Ground-state phase diagram of the 3-state Potts model on the Cairo pentagonal lattice

The infinite Cairo pentagonal lattice has sites (0,0), (4,4) of type A and (1,−3), (−3,−1), (3,1), (−1,3) of type B, repeated with periods (8,0) and (0,8), with metric R² = x² + y². Each site has one of 3 colours s, and H = Σ J δ(sᵢ, sⱼ), counting each pair once, with couplings labelled by symmetry class.

class | R² | example | pairs per site
1 | 8 | (5,−1) to (3,1), B–B | 1/3
2 | 10 | (0,0) to (3,1), A–B | 4/3
6 | 40 | (−3,−1) to (3,1), B–B | 2/3

Bound the ground-state energy per site, E₀, for all real J₁, J₂ and J₆.

With spatial averages P = ⟨δ(sᵢ, sⱼ)⟩, the energy per site is E = (1/3)J₁P₁ + (4/3)J₂P₂ + (2/3)J₆P₆. An inequality that holds in every state of a small cluster can be averaged over all the cluster's symmetry images. That makes it a linear constraint on these moments in any configuration, periodic or not. Below, a, b, c, … are the values on a cluster's sites, in order, and brackets give the classes of their pairs.

On the straight row a (−3,−1), b (0,0), c (3,1) [ab, bc in class 2; ac in 6], weights 1, −1, 1 give ⟨Σ N²⟩ = 3 − 4P₂ + 2P₆ ≥ 1, or L₁ = 1 − 2P₂ + P₆ ≥ 0. Here N is the total weight of the sites of one colour, and 3 integers with a given sum have the least Σ N² when as equal as possible.
On the 5-site cluster a (4,4), b (3,1), c (0,0), d (−1,3), e (1,5) [de in 1; ab, bc, cd, ea in 2], one of a = b, b = c, c = d, d ≠ e, e = a must fail. Their failure rates obey 4(1 − P₂) + (P₁) ≥ 1, or L₂ = 3 + P₁ − 4P₂ ≥ 0.

These, with the obvious P₁ ≥ 0, 1 − P₁ ≥ 0, P₂ ≥ 0, P₆ ≥ 0 and 1 − P₆ ≥ 0, enclose a polytope with 9 vertices. As E is linear, its least value at a vertex bounds E₀ from below.

vertex | k with Lₖ = 0 | P₁ | P₂ | P₆ | E
I | 1, 2 | 1 | 1 | 1 | (J₁ + 4J₂ + 2J₆)/3
II | – | 1 | 0 | 1 | (J₁ + 2J₆)/3
III | 1 | 0 | 1/2 | 0 | 2J₂/3
IV | – | 0 | 0 | 0 | 0
V | 1 | 1 | 1/2 | 0 | (J₁ + 2J₂)/3
VI | – | 1 | 0 | 0 | J₁/3
VII | 2 | 0 | 3/4 | 1 | (3J₂ + 2J₆)/3
VIII | 1, 2 | 0 | 3/4 | 1/2 | (3J₂ + J₆)/3
IX | – | 0 | 0 | 1 | 2J₆/3

Periodic structures realize these:
I: colour 1 everywhere.
II: colour 1 where x ≡ 1, 7 mod 8; colour 2 for 0, 4; otherwise colour 3 (6-site cell).
III: colour 1 where x ≡ 0, 5, 7 mod 8; otherwise colour 2 (6-site cell).
IV: colour 1 where x ≡ 1 mod 4; colour 2 for 0; otherwise colour 3 (6-site cell).
V: colour 1 where x + y ≡ 2, 6 mod 16; colour 2 for 12; otherwise colour 3 (12-site cell).
VI: colour 1 where x + y ≡ 2, 4, 6 mod 16; colour 2 for 10, 12, 14; otherwise colour 3 (12-site cell).
VII: colour 1 where x + 3y ≡ 0, 6, 10 mod 16; otherwise colour 2 (12-site cell).
VIII: colour 1 at (1,−3), (0,0), (−5,1), (3,1), (−1,3), (−4,4); otherwise colour 2, with periods (8,8), (8,−8) (12-site cell).
IX: colour 1 at (0,0), (4,4), (0,8); colour 2 at (1,−3), (5,−1), (−5,1), (−1,3); otherwise colour 3, with periods (8,8), (8,−8) (12-site cell).

As all 9 are realized, the bound is always exact. A realized vertex is a ground state wherever no adjacent vertex (in brackets) is lower, for example:
III: J₂ ≤ 0 (IV), J₁ ≥ 0 (V), J₂ + J₆ ≥ 0 (VIII).
IV: J₂ ≥ 0 (III), J₁ ≥ 0 (VI), J₆ ≥ 0 (IX).
V: J₂ + J₆ ≥ 0 (I), J₁ ≤ 0 (III), J₂ ≤ 0 (VI).
VI: J₆ ≥ 0 (II), J₁ ≤ 0 (IV), J₂ ≥ 0 (V).
VII: J₁ + J₂ ≥ 0 (I), J₆ ≤ 0 (VIII), J₂ ≤ 0 (IX).
VIII: J₁ + J₂ + J₆ ≥ 0 (I), J₂ + J₆ ≤ 0 (III), J₆ ≥ 0 (VII).
IX: J₁ ≥ 0 (II), J₆ ≤ 0 (IV), J₂ ≥ 0 (VII).

The last table starts from the box in which each moment has its own range, and admits the Lₖ by cluster size. It counts the region's vertices and those that a structure realizes. The searches whose results were kept took under 0.01 s, with candidate clusters and inequalities already listed.

inequalities | vertices | realized | relative volume
none | 8 | 5 | 1.37
up to 3 sites | 8 | 7 | 1.03
up to 5 sites | 9 | 9 | 1.00